Choosing N-representability conditions beyond P, Q and G: 8 electrons in 8 orbitals of the molecule CC1=CC=CC1 with its C4–H11 bond stretched to 2.40 Å

The molecule C₆H₈ (SMILES CC1=CC=CC1, with its heavy atoms numbered from the left), with its C4–H11 bond stretched from 1.08 to 2.40 Å. Bond lengths in Å: C2–C3, C4–C5 1.34; C3–C4 1.45. We keep 8 electrons in 8 atom-centred combinations of RHF/6-31G orbitals, and freeze the other 36. They are 1 = sp(C3→C4), 2 = sp(C4→C3), 3 = sp(C4→H11), 4 = s(H11), 5 = p(C2), 6 = p(C3), 7 = p(C4), 8 = p(C5).

H = Σ h_pq E_pq + ½ Σ (pq|rs)(E_pq E_rs − δ_qr E_ps), where E_pq = a_p†a_q + b_p†b_q, and a and b annihilate up and down electrons. Our bounds are for this finite model, defined by these rounded integrals, with h_pq = h_qp, (pq|rs) = (qp|rs) = (rs|pq) and all others zero. Repulsion integrals under 3 were replaced by their mean field. All energies are in millihartree.
h11 = −2934, h22 = −3203, h33 = −2857, h44 = −1771, h55 = −1923, h66 = −2561, h77 = −2877, h88 = −2093, h12 = −521, h13 = 84, h14 = 9, h23 = −53, h24 = 4, h34 = −9, h56 = −136, h57 = −20, h58 = 12, h67 = −104, h68 = −19, h78 = −120
(11|11) = 818, (11|22) = 516, (11|33) = 350, (11|44) = 173, (11|55) = 317, (11|66) = 612, (11|77) = 383, (11|88) = 239, (22|22) = 833, (22|33) = 581, (22|44) = 218, (22|55) = 240, (22|66) = 382, (22|77) = 626, (22|88) = 309, (33|33) = 648, (33|44) = 274, (33|55) = 196, (33|66) = 280, (33|77) = 551, (33|88) = 299, (44|44) = 612, (44|55) = 118, (44|66) = 156, (44|77) = 222, (44|88) = 160, (55|55) = 624, (55|66) = 331, (55|77) = 215, (55|88) = 211, (66|66) = 611, (66|77) = 310, (66|88) = 213, (77|77) = 628, (77|88) = 330, (88|88) = 615
(12|12) = 13, (13|13) = 8, (16|16) = 67, (17|17) = 3, (23|23) = 55, (26|26) = 3, (27|27) = 79, (34|34) = 7, (37|37) = 45, (56|56) = 6, (67|67) = 4, (78|78) = 5
(11|12) = 11, (11|13) = −43, (11|14) = −9, (11|23) = −11, (11|24) = 4, (11|34) = −10, (11|56) = −17, (11|57) = 3, (11|68) = 5, (11|78) = −5, (22|12) = 20, (22|13) = −6, (22|14) = −4, (22|23) = −3, (22|24) = 3, (22|34) = −27, (22|56) = −6, (22|57) = 4, (22|68) = 3, (22|78) = −17, (33|12) = −3, (33|13) = 21, (33|23) = 22, (33|34) = −17, (33|56) = −3, (33|57) = 3, (33|67) = −10, (33|78) = −12, (44|13) = 9, (44|14) = 3, (44|23) = 12, (44|24) = −3, (44|34) = −12, (55|12) = −4, (55|13) = −14, (55|14) = −3, (55|23) = −11, (55|34) = −5, (55|56) = −12, (55|57) = 3, (55|58) = 3, (66|12) = −5, (66|13) = −28, (66|14) = −6, (66|23) = −5, (66|24) = 3, (66|34) = −7, (66|56) = −10, (66|57) = 3, (66|67) = −7, (66|68) = 4, (66|78) = −3, (77|13) = 9, (77|14) = −3, (77|34) = −20, (77|56) = −3, (77|57) = 4, (77|67) = −8, (77|68) = 3, (77|78) = −10, (88|13) = 5, (88|14) = −3, (88|23) = −27, (88|24) = 4, (88|34) = −7, (88|68) = 3, (88|78) = −10
(12|13) = −3, (12|67) = 5, (15|16) = −6, (16|17) = 6, (16|26) = 3, (16|27) = 20, (16|36) = −5, (16|37) = 3, (17|27) = 5, (17|37) = 3, (23|24) = −6, (23|78) = −4, (26|27) = 6, (27|28) = −7, (27|36) = −4, (27|37) = 23, (27|38) = −5, (28|37) = −4, (36|37) = −3, (37|38) = −3

How cheaply can we bound the energy E of the lowest singlet to within 0.7? The variational 2-RDM (two-electron reduced density matrix) lower bound, or bootstrap, is a semidefinite program. Its unknowns are the one- and two-body moments (expectation values), and it minimizes ⟨H⟩ under conditions that the true state meets. The moments that it finds, the minimizer, need not be those of any state. They can be taken real, and averaged over spin rotations and the changes of orbitals' signs that leave H unchanged. We start with the sum rules ⟨N⟩ = 8, ⟨E_pq N⟩ = 8⟨E_pq⟩ and ⟨S²⟩ = 0, and with ⟨O†O⟩ ≥ 0 for every O that removes two electrons (the P condition), adds two (Q) or moves one (G). At each step we try further conditions, going on to larger ones, up to a limit, if none gains much. We shortlist them by their results, and from that list keep the cheapest that meets the target, or else the cheapest that gains at least two thirds as much as the best.

For orbital 1, say, α1 = a1†a1, β1 = b1†b1, α1′ = 1 − α1, n1 = E11, q1 = n1 − 1, S1 is its spin, and s1 projects on single occupation. A configuration lists the number of electrons in each orbital. The upper bound comes from a trial state, here the lowest singlet eigenvector, at −13003.83. Its main configurations, with their weights rounded down, are 11111111 20.5%, 02111111 7.7%, 20111111 7.4%, 11110211 5.2%, 11111102 4.4%, 11111120 4.0%. Numbers are computed in floating point unless they are called proved. Proved bounds are rounded outwards. Unproved energies and gains can be off by 1 in their last digit, as we round them so that they add up. Working uses the printed numbers, an expectation value given without working uses the unrounded moments, and a 0 may be a small number rounded.

Step 1. P, Q and G give −13019.64, which leaves a gap of 15.81. We show a few of the moments, rounded, in units of 10⁻⁴. We mostly pick ones that differ a lot from the trial state's, or that a test below depends on.
moment | meaning | trial state | minimizer
s8 | p(C5) singly occupied | 6938 | 7110
q6q7 | excess electrons in p(C3) times excess electrons in p(C4) | −692 | −820
S3·S5 | spin correlation of sp(C4→H11) and p(C2) | 91 | −56
S4·S5 | spin correlation of s(H11) and p(C2) | −88 | 48
E76 | an electron from p(C3) to p(C4) | 3251 | 3421
E72² | a pair from sp(C4→C3) to p(C4) | −80 | −247
E75E86 | electrons from p(C2) to p(C4) and from p(C3) to p(C5) | 462 | 718
Against the trial state, the minimizer changes the terms of H that move no electrons by −23.8. Among the others, it saves most on moving an electron from p(C3) to p(C4) (−4.4).

To find the numbered tests, we scan thousands of simple inequalities at the minimizer, and pick a few that it breaks, favouring short ones with a large estimated gain.

Erdahl's T1 condition is ⟨O†O + OO†⟩ ≥ 0 for any sum O of products of three annihilators. The three-body terms cancel.
(1) This tests the amplitude for moving an electron from p(C3) to p(C5) with the T1 operators u = a7a8b8, v = a5a6b8 and w = a6b7a8, writing (u,v) for ⟨u†v + vu†⟩.
(u,u) = ⟨α7α8β8 + α7′α8′β8′⟩ = ⟨½ − ½ s8 + ½ q7q8⟩ = 5000 − ½(7110) + ½(−2588) = 151
(v,v) = ⟨α5α6β8 + α5′α6′β8′⟩ = ⟨¼ + ¼ q5q6 + ¼ q5q8 + ¼ q6q8 + ⅓ S5·S6 − ⅓ S5·S8 − ⅓ S6·S8⟩ = 2500 + ¼(−2778) + ¼(−466) + ¼(165) + ⅓(−4543) − ⅓(−1020) − ⅓(400) ≈ 423
(w,w) = ⟨α6β7α8 + α6′β7′α8′⟩ = ⟨¼ + ¼ q6q7 + ¼ q6q8 + ¼ q7q8 − ⅓ S6·S7 + ⅓ S6·S8 − ⅓ S7·S8⟩ = 2500 + ¼(−820) + ¼(165) + ¼(−2588) − ⅓(−777) + ⅓(400) − ⅓(−4622) ≈ 3622
(u,v) = ⟨a7†a8†a6a5⟩ = ⟨⅙ E75E86 − ⅙ E85E76⟩ = ⅙(718) − ⅙(−851) = 261.5
(u,w) = ⟨−a7†b8†b7a6⟩ = ⟨−⅙ E86 − ⅙ E86q7 − ⅓ E76E87⟩ = −⅙(−142) − ⅙(−1312) − ⅓(3018) ≈ −764
(v,w) = ⟨a8†b7†b8a5⟩ = ⟨⅙ E75 + ⅙ E75q8 + ⅓ E85E78⟩ = ⅙(92) + ⅙(831) + ⅓(−3575) ≈ −1038
For O = 8u − 2v + w, (O,O) = 64(151) + 4(423) + 3622 − 32(261.5) + 16(−764) − 4(−1038) = −1462, which is impossible. The trial state gives 739.

(2) X = −q5 − q6 − q7 − q8, or 4 less the electrons in p(C2), p(C3), p(C4) and p(C5), takes integer values, so X² ≥ X.
⟨X⟩ = ⟨−q5 − q6 − q7 − q8⟩ = −(−486) − 364 − (−112) − 140 = 94
⟨X²⟩ = ⟨4 − s5 − s6 − s7 − s8 + 2 q5q6 + 2 q5q7 + 2 q5q8 + 2 q6q7 + 2 q6q8 + 2 q7q8⟩ = 40000 − 6868 − 6570 − 6708 − 7110 + 2(−2778) + 2(120) + 2(−466) + 2(−820) + 2(165) + 2(−2588) = 10
⟨½X(X − 1)⟩ = ½(10) − ½(94) = −42, which is impossible. The trial state gives 12.3. Mixing in 42/54.3 ≈ 77% of the trial state would repair it, so alone it can close at most that much of the gap.

T2 is like T1, but for products of a creator followed by two annihilators. Three sets in braces give the orbitals for each of O's three factors. Doublet or quartet limits O to that spin. We can ask that a few orbitals have a positive reduced density matrix, with only the electron numbers and spins that the other orbitals can complete. Its higher moments are new unknowns, shared with any other condition on those orbitals.
A condition's cost is its number of Lagrange multipliers: one for an equation or inequality, and r(r + 1)/2 for each spin block with r rows, which makes 6304 for P, Q and G. Its least eigenvalue is that of its matrix at the current minimizer, in the moments' units, with a row for each distinct product of operators. Its gain is the rise in the bound when we add it and solve again. A density matrix has a row for each allowed state. Higher moments are chosen to make the least eigenvalue as large as possible, even where kept conditions share them.
To search for good orbitals for a type of condition, we estimate the gains of many choices, solve with up to three of the most promising, and list the best. Other candidates may just take the orbitals of a numbered test. In all we solve with 9 conditions, and list 6.
condition | cost | least eigenvalue | gain
(2) alone | 1 | – | 0.16
T1 on {8}{5,7}{6,8} | 24 | −56 | 0.71
density matrices of {1,2,3}, {3,4,7} and {5,6,8} | 315 | −5.8 | 1.65
doublet T1 on {5,7}{5,6,8}{3,5,7,8} | 378 | −98 | 1.83
doublet T2 on {5,6,7,8}†{5,6}{5,8} | 406 | −67 | 0.83
density matrix of {5,6,7,8} | 945 | −2.9 | 2.61
We keep doublet T1 on {5,7}{5,6,8}{3,5,7,8}, and the gap falls to 13.98.

Step 2. The unit is now 10⁻³.
moment | meaning | trial state | minimizer
S1·S6 | spin correlation of sp(C3→C4) and p(C3) | 15 | 28
S3·S5 | spin correlation of sp(C4→H11) and p(C2) | 9 | −6
S3·S7 | spin correlation of sp(C4→H11) and p(C4) | 50 | 64
S6·S7 | spin correlation of p(C3) and p(C4) | −70 | −79
E76 | an electron from p(C3) to p(C4) | 325 | 340

(3) This tests the amplitude for moving two electrons from s(H11) and p(C4) to sp(C4→H11) and p(C5) with the T2 operators u = b3†a3a4, v = b7†a4a7 and w = b7†a3a8.
(u,u) = ⟨α3β3′α4 + α3′β3α4′⟩ = ⟨½ s3 + ⅔ S3·S4⟩ = ½(822) + ⅔(−610) ≈ 4.3
(v,v) = ⟨α4α7β7′ + α4′α7′β7⟩ = ⟨½ s7 + ⅔ S4·S7⟩ = ½(667) + ⅔(−69) = 287.5
(w,w) = ⟨α3β7′α8 + α3′β7α8′⟩ = ⟨¼ − ¼ q3q7 + ¼ q3q8 − ¼ q7q8 + ⅓ S3·S7 + ⅓ S3·S8 + ⅓ S7·S8⟩ = 250 − ¼(−26) + ¼(12) − ¼(−262) + ⅓(64) + ⅓(−68) + ⅓(−459) ≈ 171
(u,v) = ⟨a3†b7†b3a7⟩ = ⟨−⅔ S3·S7⟩ = −⅔(64) ≈ −43
(u,w) = ⟨−a8†b3†b7a4⟩ = ⟨−⅙ E34E87 − ⅓ E84E37⟩ = −⅙(710) − ⅓(−312) ≈ −14.3
(v,w) = ⟨a3†a8†a7a4⟩ = ⟨⅙ E34E87 − ⅙ E84E37⟩ = ⅙(710) − ⅙(−312) ≈ 170
For O = 13u + 3v − 2w, (O,O) = 169(4.3) + 9(287.5) + 4(171) + 78(−43) − 52(−14.3) − 12(170) ≈ −652, which is impossible. The trial state gives 373.

(4) This tests the amplitude for moving an electron from p(C4) to p(C5) with the T1 operators u = a5a6a7, v = a1a2a5 and w = a5a6a8.
(u,u) = ⟨α5α6α7 + α5′α6′α7′⟩ = ⟨¼ + ¼ q5q6 + ¼ q5q7 + ¼ q6q7 + ⅓ S5·S6 + ⅓ S5·S7 + ⅓ S6·S7⟩ = −0.8, which is already impossible
(v,v) = ⟨α1α2α5 + α1′α2′α5′⟩ = ⟨¼ + ¼ q1q2 + ¼ q1q5 + ¼ q2q5 + ⅓ S1·S2 + ⅓ S1·S5 + ⅓ S2·S5⟩ = 3.6
(w,w) = ⟨α5α6α8 + α5′α6′α8′⟩ = ⟨¼ + ¼ q5q6 + ¼ q5q8 + ¼ q6q8 + ⅓ S5·S6 + ⅓ S5·S8 + ⅓ S6·S8⟩ = 1.4
(u,v) = ⟨a6†a7†a2a1⟩ = ⟨⅙ E61E72 − ⅙ E71E62⟩ = −1.5
(u,w) = ⟨−a8†a7 + a8†a7α5 + a8†a7α6⟩ = ⟨−⅙ E87 + ⅙ E87q5 + ⅙ E87q6 − ⅙ E57E85 − ⅙ E67E86⟩ = −1.6
(v,w) = ⟨a6†a8†a2a1⟩ = ⟨⅙ E61E82 − ⅙ E81E62⟩ = 0
For O = 3u + v + w, (O,O) = 9(−0.8) + 3.6 + 1.4 + 6(−1.5) + 6(−1.6) + 2(0) = −20.8, which is impossible. The trial state gives 6.9.

Three-positivity is ⟨O†O⟩ ≥ 0 for every O with terms of degree one and three, with the three-body moments as new unknowns.
We solve with 13 conditions, and list 9.
condition | cost | least eigenvalue | gain
(3) with any coefficients | 6 | −3.4 | 0.23
(4) with any coefficients | 6 | −2.0 | 0.15
T2 on {3,7}†{3,7}{4,8} | 172 | −3.4 | 0.24
doublet T1 on {2,3}{1,4,7}{2,3,4,7} | 406 | −5.6 | 1.33
density matrices of {1,2,3}, {1,3,4}, {3,4,7} and {5,6,7} | 420 | −0.37 | 1.40
density matrix of {5,6,7,8} | 945 | −0.10 | 1.22
density matrix of {1,2,3,7} | 945 | −0.09 | 2.41
three-positivity on {3,4,7} | 1094 | −3.0 | 0.42
doublet T2 on {5,6,7,8}†{2,3}{1,2,3,4} | 1176 | −8.8 | 1.59
We keep the density matrix of {1,2,3,7}, and the gap falls to 11.57.

Step 3. The unit is now 10⁻⁴.
moment | meaning | trial state | minimizer
S1·S6 | spin correlation of sp(C3→C4) and p(C3) | 150 | 287
S3·S5 | spin correlation of sp(C4→H11) and p(C2) | 91 | −9
E76 | an electron from p(C3) to p(C4) | 3251 | 3385
E43q1 | an electron from sp(C4→H11) to s(H11), times excess electrons in sp(C3→C4) | −220 | −131
E43q2 | an electron from sp(C4→H11) to s(H11), times excess electrons in sp(C4→C3) | 236 | 332

(5) This tests the amplitude for moving an electron from sp(C4→H11) to s(H11) with the T1 operators u = a1a2a3 and v = a1a2a4.
(u,u) = ⟨α1α2α3 + α1′α2′α3′⟩ = ⟨¼ + ¼ q1q2 + ¼ q1q3 + ¼ q2q3 + ⅓ S1·S2 + ⅓ S1·S3 + ⅓ S2·S3⟩ = 8
(v,v) = ⟨α1α2α4 + α1′α2′α4′⟩ = ⟨¼ + ¼ q1q2 + ¼ q1q4 + ¼ q2q4 + ⅓ S1·S2 + ⅓ S1·S4 + ⅓ S2·S4⟩ = 15
(u,v) = ⟨−a4†a3 + a4†a3α1 + a4†a3α2⟩ = ⟨−⅙ E43 + ⅙ E43q1 + ⅙ E43q2 − ⅙ E13E41 − ⅙ E23E42⟩ = 44
For O = u − v, (O,O) = 8 + 15 − 2(44) = −65, which is impossible. The trial state gives 19.3.

Braces limit O to some orbitals. The Brillouin conditions are ⟨[H, E_pq]⟩ = 0, which holds in any eigenstate.
We solve with 19 conditions, and list 12. From a long list like this one we also drop some at random, but never the best of all.
condition | cost | least eigenvalue | gain
(5) with any coefficients | 3 | −33 | 0.09
Brillouin conditions | 28 | – | 0.02
density matrix of {3,4,7} | 105 | −3.3 | 0.58
T1 on {1,2,3,4} | 220 | −58 | 0.78
density matrices of {3,4,7}, {5,6,7} and {5,6,8} | 315 | −3.3 | 0.81
doublet T1 on {2,3}{3,4}{4,6,7,8} | 351 | −85 | 1.08
doublet T2 on {6,7,8}†{1,2,4}{2,3,4} | 903 | −92 | 1.12
density matrix of {2,3,4,7} | 945 | −1.6 | 2.54
three-positivity on {3,4,7} | 1094 | −23 | 0.36
density matrices of {1,3,4,7} and {2,3,4,7} | 1890 | −1.6 | 2.78
T1 on {2,3,4,6,7,8} | 2695 | −95 | 1.97
T2 on {3,4,6,7,8}†{1,4}{2,3,4,7} | 3480 | −90 | 1.38
We keep the density matrix of {2,3,4,7}, and the gap falls to 9.03.

Step 4.
moment | meaning | trial state | minimizer
S3·S5 | spin correlation of sp(C4→H11) and p(C2) | 91 | −46
S4·S5 | spin correlation of s(H11) and p(C2) | −88 | 59
E76 | an electron from p(C3) to p(C4) | 3251 | 3369
E43q1 | an electron from sp(C4→H11) to s(H11), times excess electrons in sp(C3→C4) | −220 | −100
E43q2 | an electron from sp(C4→H11) to s(H11), times excess electrons in sp(C4→C3) | 236 | 336
Against the trial state, the minimizer changes the terms of H that move no electrons by −11.7. Among the others, it saves most on moving an electron from p(C3) to p(C4) (−3.3), then an electron from sp(C4→C3) to sp(C4→H11) (−1.3).

(6) This tests the amplitude for moving an electron from sp(C4→H11) to s(H11) with the T2 operators u = b4†a1a2, v = b3†a1a2 and w = b3†a1a4.
(u,u) = ⟨α1α2β4′ + α1′α2′β4⟩ = ⟨¼ + ¼ q1q2 − ¼ q1q4 − ¼ q2q4 + ⅓ S1·S2 + ⅓ S1·S4 + ⅓ S2·S4⟩ = 16
(v,v) = ⟨α1α2β3′ + α1′α2′β3⟩ = ⟨¼ + ¼ q1q2 − ¼ q1q3 − ¼ q2q3 + ⅓ S1·S2 + ⅓ S1·S3 + ⅓ S2·S3⟩ = 77
(w,w) = ⟨α1β3′α4 + α1′β3α4′⟩ = ⟨¼ − ¼ q1q3 + ¼ q1q4 − ¼ q3q4 + ⅓ S1·S3 + ⅓ S1·S4 + ⅓ S3·S4⟩ = 822
(u,v) = ⟨b4†b3 − b4†b3α1 − b4†b3α2⟩ = ⟨−⅙ E43 − ⅓ E43q1 − ⅓ E43q2 − ⅙ E13E41 − ⅙ E23E42⟩ = −64
(u,w) = ⟨−a4†b4†b3a2⟩ = ⟨−½ E42E43⟩ = 5
(v,w) = ⟨a4†a2α1 − a4†a2β3⟩ = ⟨−⅙ E42 + ⅙ E42q1 − ⅓ E42q3 − ⅙ E12E41 − ⅙ E32E43⟩ = 186
For O = 5u + 4v − w, (O,O) = 25(16) + 16(77) + 822 + 40(−64) − 10(5) − 8(186) = −1644, which is impossible. The trial state gives 571.

We solve with 12 conditions, and list 8.
condition | cost | least eigenvalue | gain
Brillouin conditions | 28 | – | 0.02
density matrices of {1,2,4}, {1,2,5}, {5,6,7} and {6,7,8} | 420 | −1.9 | 0.46
density matrix of {5,6,7,8} | 945 | −1.1 | 1.15
three-positivity on {6,7,8} | 1094 | −7.5 | 0.13
T2 on {1,2,3,4} | 2380 | −57 | 0.21
T1 on {1,6,8}{1,2,5,6,8}{1,3,4,5,6,7,8} | 5554 | −65 | 2.40
T1 on {1,2,3,5,6,7,8} | 6958 | −63 | 3.03
T2 on {3,4,7,8}†{1,2,7}{1,3,4,6,8} | 8382 | −55 | 0.48
We keep T1 on {1,6,8}{1,2,5,6,8}{1,3,4,5,6,7,8}, and the gap falls to 6.63.

Step 5.
moment | meaning | trial state | minimizer
S3·S5 | spin correlation of sp(C4→H11) and p(C2) | 91 | −224
S4·S5 | spin correlation of s(H11) and p(C2) | −88 | 193
S4·S6 | spin correlation of s(H11) and p(C3) | 68 | −193
E32 | an electron from sp(C4→C3) to sp(C4→H11) | 910 | 966
E76 | an electron from p(C3) to p(C4) | 3251 | 3331

We solve with 7 conditions, and list 6.
condition | cost | least eigenvalue | gain
density matrices of {1,2,4}, {1,2,5}, {1,2,6} and {1,2,8} | 420 | −0.32 | 0.01
three-positivity on {1,2,4} | 1094 | 2.1 | 0.00
doublet T2 on {3,4,5,6,7,8}†{3,4}{2,3,4,6} | 2628 | −93 | 0.10
T1 on {1,2,3,5,6,7,8} | 6958 | −57 | 1.00
quartet T2 on {1,2,3,5,6,7,8}†{1,2,6,7,8}{2,3,5,6,7,8} | 9870 | −25 | 0.68
all of T1 | 15792 | −126 | 2.15
We keep all of T1, and the gap falls to 4.48.

Step 6.
moment | meaning | trial state | minimizer
S3·S5 | spin correlation of sp(C4→H11) and p(C2) | 91 | −136
S4·S5 | spin correlation of s(H11) and p(C2) | −88 | 119
S4·S6 | spin correlation of s(H11) and p(C3) | 68 | −93
E32 | an electron from sp(C4→C3) to sp(C4→H11) | 910 | 951
E76 | an electron from p(C3) to p(C4) | 3251 | 3323

T2′ extends T2 by letting each of its two squares add its own single annihilators, on any of the same orbitals, to O.
condition | cost | least eigenvalue | gain
T1 on {1,2,3,5,6,7,8} | 6958 | 0.20 | 0.00
three-positivity on {3,5,6,7,8} | 21330 | −29 | 0.52
quartet T2 | 25200 | −13 | 0.31
T2′ on {1,3,5,6,7,8} | 30201 | −65 | 1.30
The last addition has cut the gain of T1 on {1,2,3,5,6,7,8} from 1.00 to 0.00. We keep T2′ on {1,3,5,6,7,8}, and the gap falls to 3.18.

Step 7.
moment | meaning | trial state | minimizer
S1·S5 | spin correlation of sp(C3→C4) and p(C2) | −168 | −225
S1·S6 | spin correlation of sp(C3→C4) and p(C3) | 150 | 202
S2·S6 | spin correlation of sp(C4→C3) and p(C3) | −153 | −210
E32 | an electron from sp(C4→C3) to sp(C4→H11) | 910 | 939
E76 | an electron from p(C3) to p(C4) | 3251 | 3278
Against the trial state, the minimizer changes the terms of H that move no electrons by −5.1. Among the others, it saves most on moving an electron from sp(C4→C3) to sp(C4→H11) (−1.0), then an electron from p(C3) to p(C4) (−0.7), then a pair from sp(C3→C4) to p(C3) (−0.3).

condition | cost | least eigenvalue | gain
density matrices of {1,2,4}, {1,2,5}, {1,2,6} and {1,2,8} | 420 | −0.04 | 0.01
three-positivity on {3,5,6,7,8} | 21330 | 0.10 | 0.00
three-positivity on {1,2,3,6,7} | 21330 | −11 | 0.69
We keep three-positivity on {1,2,3,6,7}, and the gap falls to 2.49.

In one more step we solve with 2 conditions, but the one that we would keep narrows the gap by only 5%. We stop without it.

These seven additions cost 75145, and fall short of the target. Leaving out each addition in turn would lose 0.00, 0.06, 0.50, 0.00, 0.82, 1.29 and 0.69. For comparison, P, Q and G would leave 5.03 with all of T1 at a cost of 15792, or 0.66 with all of T2′ at a cost of 164856.

For the conditions that we kept, the Lagrange multipliers write H as a constant plus terms with nonnegative expectation values (a sum-of-squares certificate, too long to print). Rounding them and the trial state, checking in exact arithmetic and rounding the result outwards proves −13006.32 ≤ E ≤ −13003.82.
Evaluating the certificate in the trial state shows where the remaining gap is, rounded so as to add up: 0.05 in P, 0.02 in Q, 0.80 in G, 0.03 in the density matrix of {1,2,3,7}, 0.13 in the density matrix of {2,3,4,7}, 0.68 in all of T1, 0.45 in T2′ on {1,3,5,6,7,8} and 0.33 in three-positivity on {1,2,3,6,7}. The other conditions have under 0.01 each.